Magnetization steps of spins 1/2 on a polyhedron of 4 triangles, 8 quadrilaterals and 2 hexagons

All 16 sites have spin s = 1/2. H = Σ J Sᵢ·Sⱼ over 28 bonds:
J = 1 on the path 1–2–…–16, 1–4, 1–5, 2–6, 3–6, 3–8, 4–16, 5–15, 7–10, 9–11, 9–13, 10–14, 12–14, 13–16
Bound the lowest energy E(S) of each total spin. With M the total Sᶻ, which M are provably the ground state's in H − hM?

Bounds on E(S) are rounded outwards (lower ones down, upper ones up), and the largest ε is rounded up. Gaps, steps and percentages come from the printed numbers.

The polarized state has E(8) = 28×0.25 = 7. A magnon Σ uᵢS⁻ᵢ lowers this by ε if εuᵢ = Σⱼ J sⱼ(uᵢ − uⱼ). Here Σⱼ J sⱼ is 1.5 on {1,2,7,8,11,12,15,16} and 2 on {3,4,5,6,9,10,13,14}, which leads to ε(ε − 1)(ε − 2)²(ε − 3)(ε² − 2ε + 1/2)(ε² − 4ε + 7/2)²(ε² − 5ε + 11/2)(ε³ − 5ε² + 7ε − 5/2) = 0. The largest ε is the top root of ε² − 5ε + 11/2, just under 3.3661. Magnons are bosons whose hard cores and SᶻSᶻ repulsion (J > 0) only raise the energy, so E(8 − k) ≥ 7 − 3.3661k, and ε is the saturation field.

For S = 4, split H − 3.1M into solvable pieces and their symmetry images, whose minima add up to a lower bound. S(A) sums the spins on the sites A, and a ⊗ b → c gives the sizes of two spins and of their sum. M′ is a piece's own M:
  S₁·S₂ − M′ is least at 1/2 ⊗ 1/2 → 0: −0.75 − 1×0 = −0.75; likewise S₁₁·S₁₂
  0.75 S₃·S₄ − 0.75M′ is least at 1/2 ⊗ 1/2 → 0: 0.75×(−0.75) − 0.75×0 = −0.5625; likewise S₅·S₆, S₉·S₁₃ and S₁₀·S₁₄
  0.45 S₃·S₈ − 0.45M′ is least at 1/2 ⊗ 1/2 → 0: 0.45×(−0.75) − 0.45×0 = −0.3375; likewise S₄·S₁₆, S₅·S₁₅, S₆·S₇, S₇·S₁₀, S₈·S₉, S₁₃·S₁₆ and S₁₄·S₁₅
  0.7 S₇·S₈ − 0.7M′ is least at 1/2 ⊗ 1/2 → 0: 0.7×(−0.75) − 0.7×0 = −0.525; likewise S₁₅·S₁₆
  0.4 S₃·S(2,8) − 0.6M′ is least at 1/2 ⊗ 1 → 1/2: 0.4×(−1) − 0.6×(1/2) = −0.7 [8 images]
  0.3 S(1,4,5)² − 0.9M′ is least at spin 1/2: 0.3×0.75 − 0.9×(1/2) = −0.225; likewise S(2,3,6)², S(9,10,11)² and S(12,13,14)²
  0.25 S(3,5)·S(4,6) − 0.25M′ is least at 1 ⊗ 1 → 0: 0.25×(−2) − 0.25×0 = −0.5; likewise S(9,14)·S(10,13)
  0.15 S(3,7)·S(6,8) − 0.15M′ is least at 1 ⊗ 1 → 0: 0.15×(−2) − 0.15×0 = −0.3; likewise S(4,15)·S(5,16), S(7,9)·S(8,10) and S(13,15)·S(14,16)
Bonds in several pieces get their full J: 0.6 + 0.4 = 1 on 1–4; 0.75 + 0.25 = 1 on 3–4; 0.6 + 0.25 + 0.15 = 1 on 3–6; 0.45 + 0.4 + 0.15 = 1 on 3–8; 0.7 + 2×0.15 = 1 on 7–8 (and bonds equivalent by symmetry). The pieces' fields total 1 + 0.9 + 2×0.6 = 3.1 on 1, 2, 11, 12; 0.9 + 0.75 + 0.6 + 0.45 + 0.25 + 0.15 = 3.1 on 3, 4, 5, 6, 9, 10, 13, 14; 0.7 + 2×0.6 + 2×0.45 + 2×0.15 = 3.1 on 7, 8, 15, 16. Subtract the squares' s(s+1) terms, 2.7. The sum is −2×0.75 − 4×0.5625 − 8×0.3375 − 2×0.525 − 8×0.7 − 4×0.225 − 2×0.5 − 4×0.3 − 2.7 = −18.9, so at M = S, E(S) ≥ −18.9 + 3.1S.

A moment bound minimizes ⟨H⟩ requiring only ⟨O†O⟩ ≥ 0 for spin polynomials O of a given degree, and that S² acts as S(S+1) in the moments used. From degree 2 it also uses two facts about a sector's lowest state: ⟨[H, Sᵢ·Sⱼ×Sₖ]⟩ = 0, and ⟨[O, [H, O]]⟩ ≥ 0 for O = Σ c Sᵢ·Sⱼ. At S = 4 the sizes are 23 (<0.1 s) and 779 (2 s) moments. Certified bounds on E(S), with the pieces retuned for each S:
S | multiplets | magnons ≥ | pieces ≥ | degree 1 ≥ | degree 2 ≥ | trial ≤
7 | 15 | 3.633 | 3.500 | −5.989 | 3.633 | 3.634
6 | 104 | 0.267 | 0.000 | −8.558 | 0.422 | 0.525
5 | 440 | −3.099 | −3.250 | −10.750 | −2.359 | −2.107
4 | 1260 | −6.465 | −6.500 | −12.570 | −4.628 | −4.301
3 | 2548 | −9.831 | −9.334 | −14.021 | −6.388 | −5.852
2 | 3640 | −13.197 | −10.500 | −15.107 | −7.738 | −7.286
1 | 3432 | −16.563 | −11.000 | −15.829 | −8.652 | −8.370
0 | 1430 | −19.929 | −11.000 | −16.189 | −9.059 | −8.932

Relative to the spectrum's width, about 7 + 8.932 = 15.932, the worst gaps to the trial energies are 69% for magnons (at S = 0), 22% for pieces (at S = 3), 60% for degree 1 (at S = 7) and 3.4% for degree 2 (at S = 3).

M = S is lowest wherever its trial energy − hS is below the lower bound − hS′ of every other spin S′. That proves these steps below saturation:
  M = 0 between h = 0 and −8.652 + 8.932 = 0.28
  M = 5 between h = −2.107 + 4.628 = 2.521 and 0.422 + 2.107 = 2.529
  M = 6 between h = 0.525 + 2.359 = 2.884 and 3.633 − 0.525 = 3.108
  M = 7 between h = 3.634 − 0.422 = 3.212 and 7 − 3.634 = 3.366
The widest of these, at M = 0, spans 8.3% of the saturation field. The table leaves M = 1, 2, 3 and 4 undecided.